Temple's bound for H₉⁸⁺ as a piece of the honeycomb lattice

Nuclei 1–9, each of charge 1, are fixed in the xy plane at (0,2), (2,2), (3,1), (3,3), (5,1), (5,3), (6,0), (6,2) and (6,4), with x in units of 0.4 and y in units of 0.4√3. An electron in ℝ³, at distances r₁, …, r₉ from them, has H = −½Δ − 1/r₁ − … − 1/r₉ in atomic units. We enclose its ground energy E from a trial function's mean ⟨H⟩ and variance σ².

Bounds are rounded outwards (lower ones down, upper ones up), and gaps come from the printed numbers. Each basis's ⟨H⟩ and Eckart's numerator are rounded up, and ρ and Eckart's denominator down.

The point group D₃h makes the sites within {1,7,9}, {2,5,6} and {3,4,8} equivalent. The distances, which the sums use unrounded, are
site | to 1,7,9 | to 2,5,6 | to 3,4,8 | others' charge/distance, summed | ⟨H⟩ in its 1s orbital
1 | 2.77 (×2) | 0.8, 2.12 (×2) | 1.39 (×2), 2.4 | 4.78 | −4.54
2 | 0.8, 2.12 (×2) | 1.39 (×2) | 0.8 (×2), 1.6 | 6.76 | −5.58
3 | 1.39 (×2), 2.4 | 0.8 (×2), 1.6 | 1.39 (×2) | 6.43 | −5.51

The ground state has no node, so the group leaves it unchanged, and all trial functions below are invariant too. If ρ is at most the next level of that symmetry, then ⟨(H−E)(H−ρ)⟩ ≥ 0, so E ≥ ⟨H⟩ − σ²/(ρ − ⟨H⟩) once ⟨H⟩ < ρ. Birman–Schwinger with N Sturmian shells on each of the 9 sites and a bounded tail certifies these floors under the first three such levels:
N | lowest | second | third | time
2 | −8.49 | −6.90 | −6.04 | 40 ms
4 | −7.38 | −4.49 | −3.51 | 40 ms
6 | −7.32 | −4.25 | −3.32 | 60 ms
8 | −7.31 | −4.22 | −3.30 | 0.1 s
12 | −7.30 | −4.21 | −3.30 | 0.7 s
16 | −7.297 | −4.208 | −3.291 | 3.8 s
So take ρ = −4.21.

As a first trial function u, add up
−e^(−1.5rᵢ²) + e^(−10rᵢ²) for i = 1,7,9;
3e^(−0.3rᵢ²) + 10e^(−1.5rᵢ²) + 3e^(−10rᵢ²) for i = 2,5,6;
−2e^(−0.3rᵢ²) + 4e^(−1.5rᵢ²) + 4e^(−10rᵢ²) for i = 3,4,8.
With T = −½Δ and V = T − H, normalized u has ⟨T⟩ = 1.26, ⟨V⟩ = 8.44, ‖Tu‖² = 4.42, 2⟨Tu,Vu⟩ = 27.90 and ⟨V²⟩ = 76.41. So ⟨H⟩ is in [−7.18, −7.17] and σ² = ‖Hu‖² − ⟨H⟩² ≈ 4.42 − 27.90 + 76.41 − 51.55, from unrounded integrals, is at most 1.39, which gives E ≥ −7.18 − 1.39/2.96 ≥ −7.65.

Now give each site Gaussians with exponents 0.08×2.5ʲ, j = 0–31 for s, 1–10 for p, 1–6 for d and 2–4 for f, and keep their combinations of that symmetry; the interval integrals take 57 s. Temple uses the Ritz vector, and Lehmann's bound is Temple's maximized over the basis, which grows in j or in angular momentum, whichever gives the smaller σ². The split is the percentage of σ² within 0.06 of a site, from 0.06 to 0.6, and beyond 0.6 (uncertified).
basis | size | ⟨H⟩ | σ² ≤ | split | Temple | Lehmann | its gap/(−E)
s, j≤3 | 12 | −7.170 | 2.28 | 31/52/17 | −7.95 | −7.81 | 8.8%
s, j≤6 | 21 | −7.236 | 1.13 | 57/27/16 | −7.61 | −7.53 | 4.0%
s, j≤10 | 33 | −7.238 | 0.529 | 26/41/33 | −7.42 | −7.36 | 1.7%
sp, j≤10 | 63 | −7.2945 | 0.156 | 81/12/7 | −7.346 | −7.341 | 0.64%
sp, j≤15 | 78 | −7.29451 | 0.0437 | 34/39/27 | −7.3087 | −7.3033 | 0.12%
spd, j≤15 | 114 | −7.29587 | 0.0143 | 94/3/3 | −7.3006 | −7.3003 | 0.061%
spd, j≤20 | 129 | −7.295875 | 0.00225 | 64/20/16 | −7.29661 | −7.29648 | 0.0083%
spd, j≤25 | 144 | −7.295875 | 0.00109 | 26/41/33 | −7.29623 | −7.29610 | 0.0031%
spdf, j≤25 | 162 | −7.2958897 | 0.000325 | 47/40/13 | −7.295996 | −7.295981 | 0.0013%
spdf, j≤31 | 180 | −7.2958897 | 0.000201 | 14/64/22 | −7.295955 | −7.295940 | 0.00069%
In the last row Temple's bound is 0.000201/3.09 ≈ 6.5×10⁻⁵ under ⟨H⟩, and beats the Sturmian floor −7.297.

Raising the top exponent from 74506 to 7.3×10⁶ divides σ² by 6.4 and lifts Temple's bound by 0.0040, while the unrounded ⟨H⟩ moves by 7×10⁻⁹. A missing cusp costs variance in proportion to (charge × ψ)² at the site. The best ψ has |ψ| = 0.15 at {1,7,9}, |ψ| = 0.59 at {2,5,6} and |ψ| = 0.55 at {3,4,8}, which, counting every site, predicts shares of 3%, 52% and 45%; within 0.06 of the sites, the row spd, j≤15 has 3%, 52% and 45% (rounded to total 100%). In the row s, j≤10, Lehmann's vector cuts Temple's error, measured from −7.2958897, 1.9-fold although only 91% of it is the wanted state; 9% is the last row's second Ritz state, at −4.21.

Leaving out some of the 180 functions moves the two unrounded bounds as follows:
left out | ⟨H⟩ rises by | Lehmann falls by
j>10 | 6.4×10⁻⁶ | 0.041
exponents up to 0.2 | 1.4×10⁻⁶ | 5.7×10⁻⁶
p | 0.00044 | 0.0015
d | 8.6×10⁻⁵ | 0.00087
f | 1.5×10⁻⁵ | 0.00011
those on {1,7,9} | 0.00074 | 0.00076
those on {2,5,6} | 0.012 | 0.21
those on {3,4,8} | 0.0097 | 0.063

With ρ = −6.9 from N = 2, Temple's last gap would be 0.00051 in place of 6.5×10⁻⁵. Ignoring symmetry, ρ couldn't exceed the first excited level, about −5.83 (uncertified), which would widen the gap at least 2.1-fold. Lehmann's method with two levels under ρ = −3.3 gives E ≥ −7.295928. Its floor for the second level of this symmetry, with the second Ritz value, puts that level in [−4.20621, −4.20608], which is [3.08967, 3.08985] above E. By Eckart's inequality, at most (⟨H⟩ − E)/(ρ − E) ≤ 3.9×10⁻⁵/3.08 ≤ 1.3×10⁻⁵ of the last Ritz vector's squared norm lies outside the true state. Altogether −7.295928 ≤ E ≤ −7.2958897.